Local energies for hard-core bosons on a strip of five triangles

The bonds ⟨ij⟩ are 1–2, 1–3, 2–3, 2–4, 3–4, 3–5, 4–5, 4–6, 5–6, 5–7, 6–7. N bosons, at most one to a site, have H = Σ [V nᵢnⱼ − t(bᵢ†bⱼ + bⱼ†bᵢ)]. Enclose the lowest eigenvalue E₀ for
  (a) N = 5; t = 3; V = −1
  (b) N = 5; t = 3; V = 2

Bounds are rounded outwards (lower ones down, upper ones up). Percentages come from the rounded numbers as printed.

(a) No off-diagonal element is positive, so by Perron–Frobenius some ground state is nonnegative and has every symmetry. Up to the site permutation (1 7)(2 6)(3 5), the amplitudes (with their weights) are ψ₁ on 1111100 (2), ψ₂ on 1111010 (2), ψ₃ on 1111001 (2), ψ₄ on 1110110 (2), ψ₅ on 1110101 (2), ψ₆ on 1110011 (2), ψ₇ on 1101110 (2), ψ₈ on 1101101 (2), ψ₉ on 1101011 (1), ψ₁₀ on 1011110 (2), ψ₁₁ on 1011101 (1), ψ₁₂ on 0111110 (1). The weight w counts the configurations that share an amplitude. H is symmetric for the squared norm Σ wψ², and ⟨H⟩ = Σ wψ(Hψ)/Σ wψ². On the amplitudes, H acts as
  (Hψ)₁ = −7ψ₁ − 3ψ₂ − 3ψ₃ − 3ψ₄
  (Hψ)₂ = −3ψ₁ − 6ψ₂ − 3ψ₃ − 3ψ₄ − 3ψ₇
  (Hψ)₃ = −3ψ₁ − 3ψ₂ − 5ψ₃ − 3ψ₅ − 3ψ₆ − 3ψ₈
  (Hψ)₄ = −3ψ₁ − 3ψ₂ − 5ψ₄ − 3ψ₅ − 3ψ₆ − 3ψ₇ − 3ψ₁₀
  (Hψ)₅ = −3ψ₃ − 3ψ₄ − 5ψ₅ − 3ψ₆ − 3ψ₈ − 3ψ₁₁
  (Hψ)₆ = −3ψ₃ − 3ψ₄ − 3ψ₅ − 7ψ₆ − 3ψ₈ − 3ψ₉
  (Hψ)₇ = −3ψ₂ − 3ψ₄ − 5ψ₇ − 3ψ₈ − 3ψ₉ − 3ψ₁₀ − 3ψ₁₂
  (Hψ)₈ = −3ψ₃ − 3ψ₅ − 3ψ₆ − 3ψ₇ − 4ψ₈ − 3ψ₉ − 3ψ₁₀ − 3ψ₁₁
  (Hψ)₉ = −6ψ₆ − 6ψ₇ − 6ψ₈ − 4ψ₉
  (Hψ)₁₀ = −3ψ₄ − 3ψ₇ − 3ψ₈ − 6ψ₁₀ − 3ψ₁₁ − 3ψ₁₂
  (Hψ)₁₁ = −6ψ₅ − 6ψ₈ − 6ψ₁₀ − 5ψ₁₁
  (Hψ)₁₂ = −6ψ₇ − 6ψ₁₀ − 7ψ₁₂
The row sums are −16, −18, −20, −23, −20, −22, −23, −25, −22, −21, −23, −19, so E₀ ≥ −25 (Gershgorin).

For any positive ψ, the lowest level is a weighted average of the entry-by-entry ratios Hψ/ψ, as the overlap of ψ with that nonnegative ground state shows. So the least ratio is a lower bound (Barta), while ⟨H⟩ is an upper bound. ψ = (3, 4, 4, 5, 5, 5, 6, 6, 6, 5, 6, 5) gives Hψ = (−60, −78, −89, −109, −103, −113, −123, −135, −126, −114, −126, −101), with ratios −20, −19.5, −22.25, −21.8, −20.6, −22.6, −20.5, −22.5, −21, −22.8, −21, −20.2. The least gives E₀ ≥ −114/5 = −22.8, and ⟨H⟩ = (−360 − 624 − 712 − 1090 − 1030 − 1130 − 1476 − 1620 − 756 − 1140 − 756 − 505)/(18 + 32 + 32 + 50 + 50 + 50 + 72 + 72 + 36 + 50 + 36 + 25) ≤ −21.4130.

ψ = (8, 10, 12, 15, 14, 16, 16, 18, 17, 15, 17, 13) gives Hψ = (−167, −213, −258, −312, −304, −340, −344, −393, −368, −327, −367, −277), with ratios of about −20.875, −21.3, −21.5, −20.8, −21.71, −21.25, −21.5, −21.83, −21.65, −21.8, −21.59, −21.31. The least gives E₀ ≥ −131/6 ≥ −21.8334, and ⟨H⟩ = (−2672 − 4260 − 6192 − 9360 − 8512 − 10880 − 11008 − 14148 − 6256 − 9810 − 6239 − 3601)/(128 + 200 + 288 + 450 + 392 + 512 + 512 + 648 + 289 + 450 + 289 + 169) ≤ −21.4786.

Hence −21.8334 ≤ E₀ ≤ −21.4786, a gap of 2.5% of the trial energy's depth below the best unsymmetrized configuration (at −7). Numerically (uncertified) E₀ ≈ −21.4872, so the lower bound has 98% of the slack.

(b) Now
  (Hψ)₁ = 14ψ₁ − 3ψ₂ − 3ψ₃ − 3ψ₄
  (Hψ)₂ = −3ψ₁ + 12ψ₂ − 3ψ₃ − 3ψ₄ − 3ψ₇
  (Hψ)₃ = −3ψ₁ − 3ψ₂ + 10ψ₃ − 3ψ₅ − 3ψ₆ − 3ψ₈
  (Hψ)₄ = −3ψ₁ − 3ψ₂ + 10ψ₄ − 3ψ₅ − 3ψ₆ − 3ψ₇ − 3ψ₁₀
  (Hψ)₅ = −3ψ₃ − 3ψ₄ + 10ψ₅ − 3ψ₆ − 3ψ₈ − 3ψ₁₁
  (Hψ)₆ = −3ψ₃ − 3ψ₄ − 3ψ₅ + 5ψ₆ − 3ψ₈ − 3ψ₉
  (Hψ)₇ = −3ψ₂ − 3ψ₄ + 10ψ₇ − 3ψ₈ − 3ψ₉ − 3ψ₁₀ − 3ψ₁₂
  (Hψ)₈ = −3ψ₃ − 3ψ₅ − 3ψ₆ − 3ψ₇ + 8ψ₈ − 3ψ₉ − 3ψ₁₀ − 3ψ₁₁
  (Hψ)₉ = −6ψ₆ − 6ψ₇ − 6ψ₈ + 8ψ₉
  (Hψ)₁₀ = −3ψ₄ − 3ψ₇ − 3ψ₈ + 12ψ₁₀ − 3ψ₁₁ − 3ψ₁₂
  (Hψ)₁₁ = −6ψ₅ − 6ψ₈ − 6ψ₁₀ + 10ψ₁₁
  (Hψ)₁₂ = −6ψ₇ − 6ψ₁₀ + 14ψ₁₂
The row sums are 5, 0, −5, −8, −5, −10, −8, −13, −10, −3, −8, 2, so E₀ ≥ −13.

ψ = (2, 2, 3, 4, 4, 5, 4, 5, 5, 3, 4, 2) gives Hψ = (1, −15, −24, −20, −23, −38, −23, −44, −44, −21, −32, −14), with ratios 0.5, −7.5, −8, −5, −5.75, −7.6, −5.75, −8.8, −8.8, −7, −8, −7. The least gives E₀ ≥ −44/5 = −8.8, and ⟨H⟩ = (4 − 60 − 144 − 160 − 184 − 380 − 184 − 440 − 220 − 126 − 128 − 28)/(8 + 8 + 18 + 32 + 32 + 50 + 32 + 50 + 25 + 18 + 16 + 4) = −2050/293 ≤ −6.9965.

ψ = (4, 6, 10, 11, 12, 17, 12, 18, 18, 10, 14, 7) gives Hψ = (−25, −39, −71, −73, −90, −122, −90, −135, −138, −66, −100, −34), with ratios of about −6.25, −6.5, −7.1, −6.64, −7.5, −7.18, −7.5, −7.5, −7.67, −6.6, −7.14, −4.86. The least gives E₀ ≥ −23/3 ≥ −7.6667, and ⟨H⟩ = (−200 − 468 − 1420 − 1606 − 2160 − 4148 − 2160 − 4860 − 2484 − 1320 − 1400 − 238)/(32 + 72 + 200 + 242 + 288 + 578 + 288 + 648 + 324 + 200 + 196 + 49) = −7488/1039 ≤ −7.2069.

Hence −7.6667 ≤ E₀ ≤ −7.2069, a gap of 3.0% of the trial energy's depth below the best unsymmetrized configuration (at 8). Numerically E₀ ≈ −7.2214, so the lower bound has 97% of the slack.